Two-sided bounds on the π detachment energies of [CH₂CHCHCHCHCHCH₂]⁻

C₇H₉⁻ is the planar all-trans zigzag CH₂–CH–CH–CH–CH–CH–CH₂, numbered 1 to 7 in that order. Its chain bonds lie in the yz plane at ±30° to +y, with the even atoms towards +z, and all its angles are 120°. Its bonds, and their symmetric copies, are C1–C2 = 1.38, C2–C3 = 1.43, C3–C4 = 1.41 and C–H = 1.09 Å. Ĥ is the Coulomb Hamiltonian of 8 π electrons (44 more are frozen) in 7 orbitals: π₁² π₂² π₃² π₄² of Hartree–Fock (RHF) in cc-pVDZ, and the 3 virtual π combinations closest to the STO-3G space. Its rounded integrals define a finite-basis problem, not the continuum one. Energies are in eV, with totals counted from E(RHF) = −270.234 Eh. The Fock levels are π₁ −7.82 (23% on C4), π₂ −6.47 (23% each on C2 and C6), π₃ −4.13 (24% each on C1 and C7), π₄ −0.62 (30% each on C3 and C5), π₅ 10.43 (30% on C4), π₆ 13.84 (27% each on C2 and C6) and π₇ 16.16 (26% on C4). Percentages are uncertified weights of orbitals on atoms and, below, of vectors in excitations i → a of the RHF determinant (only the largest are listed).

ψ is the lowest of 254 ¹A₁ states (in C₂v). Bound the vertical detachment energies I₁ ≤ I₂ ≤ …, counted within each symmetry, to ²A₂ and ²B₁ states of C₇H₉ in the same orbitals, with trial spaces of up to n + 1 holes and n particles (1h, 2h1p, …) and sharp floors under higher levels. Bounds are rounded outwards. Widths are taken from the printed bounds; other table entries, intermediate steps and diagnostics use unrounded values.

As exceptions, the intervals for I + ε and comparisons between bounds come from the printed numbers. In the tables, the Ritz value θ₁ is an upper bound, and so is rounded up.

A converged Temple bound fixes ψ's energy at −1.6140. Counted from there, Ritz values θ_j are upper bounds on I_j. Let W be the Gram matrix of their residuals, with W₁₁ = σ₁². Let β_m be level m + 1, rounded down after an untimed diagonalization and proved by a Cholesky factorization, so that I_(m+1) ≥ β_m. If θ_m < β_m, the eigenvalues of the m×m matrix θ_j δ_jk − W_jk/√((β_m − θ_j)(β_m − θ_k)) are lower bounds on I₁ to I_m (Lehmann; Temple for m = 1).

²A₂ has 392 states, beginning with 83% π₄ hole, 47% π₂ hole, 13% π₁ π₄ → π₅ and 13% π₂ hole, and β₁ = 3.94, β₂ = 8.31 and β₃ = 8.85. The bare π₄ hole has θ = 0.620 + 1.614, and 33% of its variance is from 2h1p terms; its largest part is 11% π₃ π₄ → π₅. At 3h2p, θ₁ = −0.160, θ₂ = 4.452, W₁₁ = 6.305, W₂₂ = 12.08 and |W₁₂| = 0.5220. Temple gives I₁ ≥ −0.160 − 6.305/(3.94 + 0.160) ≈ −1.70. For m = 2 the diagonal is −0.160 − 6.305/8.470 = −0.90 and 4.452 − 12.08/3.858 = 1.32, and the coupling 0.5220/√(8.470×3.858) = 0.0913, so I₁ ≥ −0.91 and I₂ ≥ 1.32.
space | size | ms | θ₁ | σ₁ | I₁ ≥ (m = 1) | I₁ ≥ (m = 2) | I₁ ≥ (m = 3) | I₂ without β₁
1h | 2 | 0.8 | 2.24 | 6.39 | −21.67 | −154 | – | [−4.44, 8.09]
2h1p | 26 | 0.8 | 1.21 | 5.71 | −10.73 | −7.04 | – | [−3.38, 5.81]
3h2p | 122 | 1 | −0.16 | 2.51 | −1.70 | −0.91 | – | [1.32, 4.46]
4h3p | 270 | 5 | −0.29 | 1.61 | −0.91 | −0.60 | −0.60 | [3.31, 4.03]
5h4p | 366 | 8 | −0.354 | 0.434 | −0.399 | −0.377 | −0.376 | [3.866, 3.954]
6h5p | 390 | 9 | −0.3575 | 0.192 | −0.3662 | −0.3619 | −0.3616 | [3.9382, 3.9462]

²B₁ has 392 states, beginning with 55% π₃ hole, 47% π₁ hole, 30% π₄² → π₅ and 22% π₄² → π₅, and β₁ = 4.92, β₂ = 6.81 and β₃ = 7.69. The bare π₃ hole has θ = 4.125 + 1.614, and 29% of its variance is from 2h1p terms; its largest part is 8.7% π₂ π₄ → π₅. At 4h3p, Temple gives I₁ ≥ 2.316 − 1.624²/(4.92 − 2.316) ≈ 1.30.
space | size | ms | θ₁ | σ₁ | I₁ ≥ (m = 1) | I₁ ≥ (m = 2) | I₁ ≥ (m = 3) | I₂ without β₁
1h | 2 | 0.8 | 5.74 | 5.93 | – | – | – | ≤ 9.44
2h1p | 26 | 0.8 | 3.93 | 5.61 | −27.74 | – | – | ≤ 6.93
3h2p | 122 | 2 | 2.66 | 3.23 | −1.97 | −3.91 | −28.58 | [0.14, 5.47]
4h3p | 270 | 5 | 2.32 | 1.62 | 1.30 | 1.72 | 1.80 | [3.68, 5.03]
5h4p | 366 | 8 | 2.256 | 0.586 | 2.126 | 2.179 | 2.189 | [4.76, 4.94]
6h5p | 390 | 9 | 2.2489 | 0.175 | 2.2373 | 2.2421 | 2.2432 | [4.904, 4.925]
At 6h5p, m = 3 is 2.0 times as tight as Temple.

The best bounds, including those from β, compare with Koopmans' theorem (ε is the Fock level, as rounded) as follows, for the distinct tabulated levels enclosed to within 2 eV:
state | largest part | I | width/I | Koopmans' −ε | I + ε
1 ²A₂ | 83% π₄ hole | [−0.3616, −0.3575] | 1.1% | 0.62 | [−0.9816, −0.9775]
1 ²B₁ | 55% π₃ hole | [2.2432, 2.2489] | 0.25% | 4.13 | [−1.8868, −1.8811]
2 ²A₂ | 47% π₂ hole | [3.94, 3.9462] | 0.16% | – | –
2 ²B₁ | 47% π₁ hole | [4.92, 4.925] | 0.10% | – | –

In this space the anion lies above the neutral 1 ²A₂ state.